Using the spin of an open shell in a 2-RDM bound: 7 electrons in 6 orbitals of the radical CN=[SiH]

The radical CH₄NSi (SMILES CN=[SiH]). Bond lengths in Å: N–Si 1.61; Si–H7 1.47. We keep 7 electrons in 6 atom-centred combinations of ROHF/def2-SVP orbitals of the doublet, and freeze the other 24. They are 1 = sp(Si→H7), 2 = s(H7), 3 = sp(N), 4 = p(N), 5 = p(Si), 6 = sp(Si).

H = Σ h_pq E_pq + ½ Σ (pq|rs)(E_pq E_rs − δ_qr E_ps), where E_pq = a_p†a_q + b_p†b_q, and a and b annihilate up and down electrons. Our bounds are for this finite model, defined by these rounded integrals, with h_pq = h_qp, (pq|rs) = (qp|rs) = (rs|pq) and all others zero. Repulsion integrals under 3 were replaced by their mean field. All energies are in millihartree.
h11 = −2148, h22 = −1996, h33 = −2701, h44 = −2627, h55 = −1987, h66 = −1999, h12 = −290, h13 = 82, h16 = −80, h23 = −29, h26 = 13, h36 = −73, h45 = −79
(11|11) = 491, (11|22) = 400, (11|33) = 241, (11|44) = 251, (11|55) = 370, (11|66) = 346, (22|22) = 762, (22|33) = 184, (22|44) = 188, (22|55) = 278, (22|66) = 258, (33|33) = 729, (33|44) = 612, (33|55) = 263, (33|66) = 257, (44|44) = 686, (44|55) = 281, (44|66) = 257, (55|55) = 376, (55|66) = 336, (66|66) = 438
(12|12) = 14, (13|13) = 4, (14|14) = 3, (15|15) = 50, (16|16) = 30, (23|23) = 3, (25|25) = 3, (26|26) = 5, (34|34) = 57, (36|36) = 3, (45|45) = 7, (56|56) = 34
(11|12) = 26, (11|13) = 17, (11|16) = 5, (11|26) = −9, (11|36) = −3, (11|45) = −8, (22|12) = 19, (22|13) = 22, (22|16) = −4, (22|23) = −18, (22|26) = −14, (22|36) = −3, (22|45) = −8, (33|12) = −13, (33|13) = −5, (33|16) = −16, (33|23) = −14, (33|26) = 13, (33|36) = 4, (33|45) = −11, (44|12) = −12, (44|13) = −4, (44|16) = −15, (44|23) = −11, (44|26) = 10, (44|36) = 6, (44|45) = −9, (55|13) = 3, (55|16) = 8, (55|36) = −4, (66|12) = −5, (66|16) = 29, (66|26) = 6, (66|36) = −13, (66|45) = −3
(12|13) = 4, (12|26) = −4, (13|16) = 3, (13|45) = −3, (14|15) = −8, (14|34) = −5, (14|56) = −5, (15|46) = −3, (15|56) = 18, (16|26) = −3, (16|36) = −4, (16|45) = −4, (34|35) = −4, (34|56) = 5, (46|56) = −3

How cheaply can we narrow the window on the energy E of the lowest doublet, and how much comes from its spin alone? The variational 2-RDM (two-electron reduced density matrix) lower bound, or bootstrap, is a semidefinite program. Its unknowns are the one- and two-body moments (expectation values), and it minimizes ⟨H⟩ under conditions that the true state meets. The moments that it finds, the minimizer, need not be those of any state. They can be taken real, and averaged over spin rotations and the changes of orbitals' signs that leave H unchanged. For an open shell, averaging over rotations makes the program smaller but the bound weaker. We start with the sum rules ⟨N⟩ = 7, ⟨E_pq N⟩ = 7⟨E_pq⟩ and ⟨S²⟩ = ¾, and with ⟨O†O⟩ ≥ 0 for every O that removes two electrons (the P condition), adds two (Q) or moves one (G). Our plan from the start is to take the state with Sz = S in place of the average over rotations. In the first step we compare that with some cheap conditions, and then we set a target for the gap. At each later step we try further conditions, going on to larger ones, up to a limit, if none gains much. We shortlist them by their results, and from that list keep the cheapest that meets the target, or else the cheapest that gains at least three quarters as much as the best.

For orbital 1, say, α1 = a1†a1, β1 = b1†b1, α1′ = 1 − α1, S1 is its spin, and s1 projects on single occupation. A configuration lists the number of electrons in each orbital. The upper bound comes from a trial state, here the lowest doublet eigenvector, at −10252.80. Its main configurations, with their weights rounded down, are 112111 28.8%, 112201 13.0%, 022111 11.9%, 202111 8.3%, 022201 5.3%, 202201 3.9%. Numbers are computed in floating point unless they are called proved. Proved bounds are rounded outwards. Unproved energies and gains can be off by 1 in their last digit, as we round them so that they add up. Working uses the printed numbers, an expectation value given without working uses the unrounded moments, and a 0 may be a small number rounded.

Step 1. P, Q and G give −10263.03, which leaves a gap of 10.23. We show a few of the moments, rounded, in units of 10⁻⁴. We mostly pick ones that differ a lot from the trial state's, or that a test below depends on.
moment | meaning | trial state | minimizer
s5 | p(Si) singly occupied | 6134 | 6048
S1·S4 | spin correlation of sp(Si→H7) and p(N) | −134 | −243
S1·S5 | spin correlation of sp(Si→H7) and p(Si) | 126 | 222
S5·S6 | spin correlation of p(Si) and sp(Si) | 561 | 702
E13 | an electron from sp(N) to sp(Si→H7) | −3102 | −3193
E61 | an electron from sp(Si→H7) to sp(Si) | 2384 | 2447
E52E65 | electrons from s(H7) to p(Si) and from p(Si) to sp(Si) | 521 | 638
Against the trial state, the minimizer changes the terms of H that move no electrons by −10.6. Among the others, it saves most on moving an electron from sp(N) to sp(Si→H7) (−2.1), then an electron from sp(Si→H7) to sp(Si) (−1.5), then a pair from sp(Si→H7) to p(Si) (−1.3).

To find the numbered tests, we scan thousands of simple inequalities and equations at the minimizer, and pick a few that it breaks, favouring short ones with a large estimated gain. For contrast, we sometimes add one that it meets.

(1) W = 5 S4·S5 − 3 S5·S6 vanishes unless p(Si) has an unpaired electron. If only orbital 4 has one too, W ≥ −15/4, and if only 6 has, W ≥ −¾. If both have, W is ½ in the quartet and −4 or 3 in the doublets. So W ≥ −4 s5.
⟨4 s5 + 5 S4·S5 − 3 S5·S6⟩ = 4(6048) + 5(−4502) − 3(702) = −424, which is impossible. The trial state gives 408.

Erdahl's T2 condition is ⟨O†O + OO†⟩ ≥ 0 for any sum O of products of a creator followed by two annihilators. The three-body terms cancel.
(2) This tests the amplitude for moving an electron from s(H7) to sp(Si) with the T2 operators u = a6†a4a5, v = a2†a4a5 and w = b6†a4b5, writing (u,v) for ⟨u†v + vu†⟩.
(u,u) = ⟨α4α5α6′ + α4′α5′α6⟩ = ⟨α6 + α4α5 − α4α6 − α5α6⟩ = 5098 + 68 − 3154 − 1975 = 37
(v,v) = ⟨α2′α4α5 + α2α4′α5′⟩ = ⟨α2 − α2α4 − α2α5 + α4α5⟩ = 5617 − 3714 − 1941 + 68 = 30
(w,w) = ⟨α4β5β6′ + α4′β5′β6⟩ = ⟨β6 + α4β5 − α4β6 − β5β6⟩ = 5098 + 3069 − 3620 − 1975 = 2572
(u,v) = ⟨a6†a2 − a6†a2α4 − a6†a2α5⟩ = −268 − (−102) − (−193) = 27
(u,w) = ⟨a5†b6†b5a6⟩ = −468
(v,w) = ⟨a5†b6†b5a2⟩ = 126
For O = 5u − 3v + w, (O,O) = 25(37) + 9(30) + 2572 − 30(27) + 10(−468) − 6(126) = −2479, which is impossible. The trial state gives 803.

T1 is like T2, but for products of three annihilators.
(3) This tests the spins and occupations of p(N), p(Si) and sp(Si) with the T1 operators u = a4a5b6, v = b2a4a5 and w = a4b5a6.
(u,u) = ⟨α4α5β6 + α4′α5′β6′⟩ = ⟨1 − α4 − α5 − β6 + α4α5 + α4β6 + α5β6⟩ = 10000 − 6527 − 3539 − 5098 + 68 + 3620 + 1507 = 31
(v,v) = ⟨β2α4α5 + β2′α4′α5′⟩ = ⟨1 − β2 − α4 − α5 + β2α4 + β2α5 + α4α5⟩ = 10000 − 5617 − 6527 − 3539 + 3637 + 2009 + 68 = 31
(w,w) = ⟨α4β5α6 + α4′β5′α6′⟩ = ⟨1 − α4 − β5 − α6 + α4β5 + α4α6 + β5α6⟩ = 10000 − 6527 − 3539 − 5098 + 3069 + 3154 + 1507 = 2566
(u,v) = ⟨−b6†b2 + b6†b2α4 + b6†b2α5⟩ = −(−268) + (−183) + (−66) = 19
(u,w) = ⟨−a5†b6†b5a6⟩ = 468
(v,w) = ⟨−a6†b5†b2a5⟩ = −126
For O = 5u − 2v − w, (O,O) = 25(31) + 4(31) + 2566 − 20(19) − 10(468) + 4(−126) = −2099, which is impossible. The trial state gives 621.

Braces limit O to some orbitals. Three sets in braces give the orbitals for each of O's three factors. Doublet or quartet limits O to that spin. We can ask that a few orbitals have a positive reduced density matrix, with only the electron numbers and spins that the other orbitals can complete. Its higher moments are new unknowns, shared with any other condition on those orbitals. Three-positivity is ⟨O†O⟩ ≥ 0 for every O with terms of degree one and three, with the three-body moments as new unknowns.
A condition's cost is its number of Lagrange multipliers: one for an equation or inequality, and r(r + 1)/2 for each spin block with r rows, which makes 2034 for P, Q and G. Its least eigenvalue is that of its matrix at the current minimizer, in the moments' units, with a row for each distinct product of operators. Its gain is the rise in the bound when we add it and solve again. A density matrix has a row for each allowed state. Higher moments are chosen to make the least eigenvalue as large as possible, even where kept conditions share them.
Instead of averaging over rotations, we can take the member |ψ⟩ of the multiplet with Sz = S. Its up and down moments are then separate unknowns, the sum rules say that N↑ − 4, N↓ − 3 and S₊ = Σ a_p†b_p annihilate it, and each block has one change in Sz instead of one spin.
To search for good orbitals for a type of condition, we estimate the gains of many choices, solve with up to three of the most promising, and list the best. Other candidates may just take the orbitals of a numbered test. In all we solve with 17 conditions, and list 9.
condition | cost | least eigenvalue | gain
T2 on {2,6}†{4}{5} | 13 | −112 | 0.61
T1 on {4}{5}{2,6} | 13 | −111 | 0.51
density matrix of {4,5,6} | 104 | −14 | 0.90
(1) for every choice of orbitals | 120 | – | 0.12
T2 on {1,2,3,6}†{4,5}{4,5} | 146 | −140 | 1.18
quartet T2 on {1,2,3,6} | 300 | −42 | 1.40
T1 on {5}{1,2,4,6}{2,3,5,6} | 345 | −122 | 2.30
three-positivity on {1,2,6} | 1094 | −39 | 0.81
P, Q and G for Sz = S | 5772 | – | 5.74
Taking Sz = S gains most in this table, but we put a low cap on the others' cost. Adding all of T1 instead would gain 6.52 at a cost of 2695. As planned, we take Sz = S from now on, and the gap falls to 4.49. We set a target of 0.7.

Step 2.
moment | meaning | trial state | minimizer
α5 − β5 | spin density of p(Si) | 953 | 1112
α6 − β6 | spin density of sp(Si) | 8181 | 8088
S1·S5 | spin correlation of sp(Si→H7) and p(Si) | 126 | 241
E13 | an electron from sp(N) to sp(Si→H7) | −3102 | −3152
E41E51 | electrons from sp(Si→H7) to p(N) and from sp(Si→H7) to p(Si) | 113 | 257

(4) This tests the amplitude for moving two electrons from p(N) and p(Si) to sp(Si→H7) and sp(Si) with the T1 operators u = a4b4b5, v = a1b1b4 and w = b1b4a6.
(u,u) = ⟨α4β4β5 + α4′β4′β5′⟩ = ⟨1 − α4 − β4 − β5 + α4β4 + α4β5 + β4β5⟩ = 4
(v,v) = ⟨α1β1β4 + α1′β1′β4′⟩ = ⟨1 − α1 − β1 − β4 + α1β1 + α1β4 + β1β4⟩ = 2319
(w,w) = ⟨β1β4α6 + β1′β4′α6′⟩ = ⟨1 − β1 − β4 − α6 + β1β4 + β1α6 + β4α6⟩ = 3410
(u,v) = ⟨−a4†b5†b1a1⟩ = −136
(u,w) = ⟨−a6†b1†b5a4⟩ = −179
(v,w) = ⟨−a6†a1 + a6†a1β1 + a6†a1β4⟩ = 603
For O = 20u + v + w, (O,O) = 400(4) + 2319 + 3410 + 40(−136) + 40(−179) + 2(603) = −4065, which is impossible. The trial state gives 5988.

(5) In a doublet, the spins of p(N) and p(Si) are correlated equally along every axis, since 3 S4z S5z − S4·S5 has spin 2, which can't couple ½ to ½.
⟨3 S4z S5z − S4·S5⟩ = ⟨½ α4α5 − ½ β4α5 − ½ α4β5 + a4†b5†b4a5 + ½ β4β5⟩ = ½(158) − ½(3566) − ½(2549) + 2956 + ½(12) = −16.5, which is impossible.

Spin-resolved P, Q and G count only the part of O|ψ⟩ whose spin equals its Sz = M ≥ 0. With O′ = [S₊, O] and O″ = [S₊, O′], its squared norm is ⟨O†O⟩ − ⟨O′†O′⟩/(2M + 2) + ⟨O″†O″⟩/(2(2M + 2)(2M + 3)). The quadrupole sum rules say that all two-body operators of spin 2 have zero expectation in a doublet.
We solve with 15 conditions, and list 11.
condition | cost | least eigenvalue | gain
T1 on {1,2,3} | 92 | −19 | 0.14
T1 on {4}{1,4}{1,5,6} | 116 | −11 | 0.05
T2 on {1,2} | 116 | 12 | 0.00
quadrupole sum rules | 120 | – | 0.43
density matrix of {1,2,3} | 218 | – | 0.70
T2 on {1,2,3,6}†{4}{4,5} | 292 | −35 | 0.20
T1 on {1,2,6}{1,2,6}{2,3,6} | 482 | −35 | 0.81
T1 on {1,4,5,6} | 620 | −23 | 0.21
spin-resolved Q | 786 | −43 | 0.24
spin-resolved P | 786 | −10 | 0.04
spin-resolved G | 3294 | −54 | 0.76
We keep the density matrix of {1,2,3}, and the gap falls to 3.79.

Step 3.
moment | meaning | trial state | minimizer
α5 − β5 | spin density of p(Si) | 953 | 1113
α6 − β6 | spin density of sp(Si) | 8181 | 8076
S1·S4 | spin correlation of sp(Si→H7) and p(N) | −134 | −261
S1·S5 | spin correlation of sp(Si→H7) and p(Si) | 126 | 278
E13 | an electron from sp(N) to sp(Si→H7) | −3102 | −3130

(6) In a doublet, the spins of p(Si) and sp(Si) are correlated equally along every axis, since S5·S6 − 3 S5z S6z has spin 2, which can't couple ½ to ½.
⟨S5·S6 − 3 S5z S6z⟩ = ⟨−½ α5α6 + ½ β5α6 + ½ α5β6 − a5†b6†b5a6 − ½ β5β6⟩ = −½(3698) + ½(2766) + ½(305) − (−386) − ½(236) = −45.5, which is impossible.

We solve with 20 conditions, and list 12. From a long list like this one we also drop some at random, but never the best of all.
condition | cost | least eigenvalue | gain
T2 on {1,2} | 116 | 19 | 0.00
quadrupole sum rules | 120 | – | 0.30
density matrix of {1,2,6} | 218 | – | 0.38
T1 on {1,2,3,6} | 620 | −30 | 0.67
T2 on {4,5}†{1,2,6}{1,2,6} | 642 | −39 | 0.27
spin-resolved Q | 786 | −31 | 0.16
spin-resolved P | 786 | −14 | 0.02
T2 on {1,2,4,5,6}†{4}{1,5,6} | 2310 | −32 | 0.27
T1 on {1,2,3,5,6} | 2660 | −43 | 1.35
spin-resolved G | 3294 | −51 | 0.69
T1 on {1,5}{2,3,4,5}{1,2,3,4,6} | 4304 | −64 | 1.88
T2 on {1,2,3,4,5,6}†{4,5}{1,4,5} | 4764 | −40 | 0.37
We keep T1 on {1,5}{2,3,4,5}{1,2,3,4,6}, and the gap falls to 1.91.

Step 4. The unit is now 10⁻⁵.
moment | meaning | trial state | minimizer
α2 − β2 | spin density of s(H7) | 13181 | 13733
α6 − β6 | spin density of sp(Si) | 81815 | 81137
S1·S5 | spin correlation of sp(Si→H7) and p(Si) | 1256 | 1952
S2·S5 | spin correlation of s(H7) and p(Si) | −546 | −1152
E13 | an electron from sp(N) to sp(Si→H7) | −31018 | −31283
Against the trial state, the minimizer changes the terms of H that move no electrons by −2.64. Among the others, it saves most on moving an electron from sp(N) to sp(Si→H7) (−0.61), then an electron from sp(Si→H7) to sp(Si) (−0.28), then a pair from sp(Si→H7) to p(Si) (−0.25).

(7) X = α1 + α2 + α6 − α3′ − 1 takes integer values, so X(X − 1) ≥ 0.
⟨½X(X − 1)⟩ = ⟨1 − α1 − α2 + 2 α3′ − α6 + α1α2 − α1α3′ + α1α6 − α2α3′ + α2α6 − α3′α6⟩ = 3, so it holds. The trial state gives 24.4.

(8) In a doublet, the spins of sp(Si→H7) and s(H7) are correlated equally along every axis, since S1·S2 − 3 S1z S2z has spin 2, which can't couple ½ to ½.
⟨S1·S2 − 3 S1z S2z⟩ = ⟨−½ α1α2 + ½ β1α2 + ½ α1β2 − a1†b2†b1a2 − ½ β1β2⟩ = −½(14519) + ½(36665) + ½(28456) − 23852 − ½(3009) = −55.5, which is impossible.

We solve with 12 conditions, and list 9.
condition | cost | least eigenvalue | gain
(7) alone | 1 | – | 0.00
quadrupole sum rules | 120 | – | 0.18
density matrix of {3,4,5} | 218 | – | 0.09
spin-resolved P | 786 | −41 | 0.01
spin-resolved Q | 786 | −54 | 0.03
T2 on {1,2,6} | 1422 | −71 | 0.02
T1 on {1,2,3,5,6} | 2660 | −156 | 0.33
spin-resolved G | 3294 | −155 | 0.15
T1 on {1,2,5,6}{1,2,5,6}{2,3,4,5,6} | 4964 | −223 | 0.53
We keep T1 on {1,2,5,6}{1,2,5,6}{2,3,4,5,6}, and the gap falls to 1.38.

Step 5. The unit is now 10⁻⁴.
moment | meaning | trial state | minimizer
α2 − β2 | spin density of s(H7) | 1318 | 1359
α6 − β6 | spin density of sp(Si) | 8181 | 8140
S2·S4 | spin correlation of s(H7) and p(N) | 42 | 81
S2·S5 | spin correlation of s(H7) and p(Si) | −55 | −103
E13 | an electron from sp(N) to sp(Si→H7) | −3102 | −3123

(9) In a doublet, the spins of s(H7) and p(Si) are correlated equally along every axis, since S2·S5 − 3 S2z S5z has spin 2, which can't couple ½ to ½.
⟨S2·S5 − 3 S2z S5z⟩ = ⟨−½ α2α5 + ½ β2α5 + ½ α2β5 − a2†b5†b2a5 − ½ β2β5⟩ = −½(2452) + ½(2081) + ½(1929) − 77 − ½(1457) = −26.5, which is impossible.

T2′ extends T2 by letting each of its two squares add its own single annihilators, on any of the same orbitals, to O.
condition | cost | least eigenvalue | gain
quadrupole sum rules | 120 | – | 0.10
spin-resolved P | 786 | −0.16 | 0.00
spin-resolved Q | 786 | −4.0 | 0.02
T1 on {1,3,4,5,6} | 2660 | −3.7 | 0.02
T1 on {1,2,3,5,6} | 2660 | −2.5 | 0.01
spin-resolved G | 3294 | −10 | 0.07
T2 on {1,2,3,4,5,6}†{3,4,5}{3,4,5} | 5598 | −1.8 | 0.00
all of T1 | 8610 | −7.3 | 0.34
T2 on {3,4,5}†{1,2,4,5}{2,3,4,5} | 10830 | −3.5 | 0.01
T2 on {1,2,3,4,5} | 33350 | −9.5 | 0.18
T2′ on {1,2,4,5,6} | 36960 | −15 | 0.65
all of T2 | 102132 | −23 | 1.34
The last addition has cut the gain of T1 on {1,2,3,5,6} from 0.33 to 0.01. We keep all of T2, and the gap falls to 0.04.

That meets the target. All three spin-resolved conditions and the quadrupole sum rules, in place of our additions, would leave 3.33. Leaving out each addition in turn would lose 0.00, 0.00, 0.00 and 1.34. So T1 on {1,2,5,6}{1,2,5,6}{2,3,4,5,6}, the costliest that the target can spare, could now be dropped, which would save 4964 and leave a gap of 0.04. For comparison, P, Q and G for Sz = S would leave 1.09 with all of T1 at a cost of 8610, or 0.04 with all of T2′ at a cost of 109632.

For the conditions that we kept, the Lagrange multipliers write H as a constant plus terms with nonnegative expectation values (a sum-of-squares certificate, too long to print). Rounding them and the trial state, checking in exact arithmetic and rounding the result outwards proves −10252.85 ≤ E ≤ −10252.79.
Evaluating the certificate in the trial state shows where the remaining gap is, rounded so as to add up: 0.04 in all of T2. The other conditions have under 0.01 each.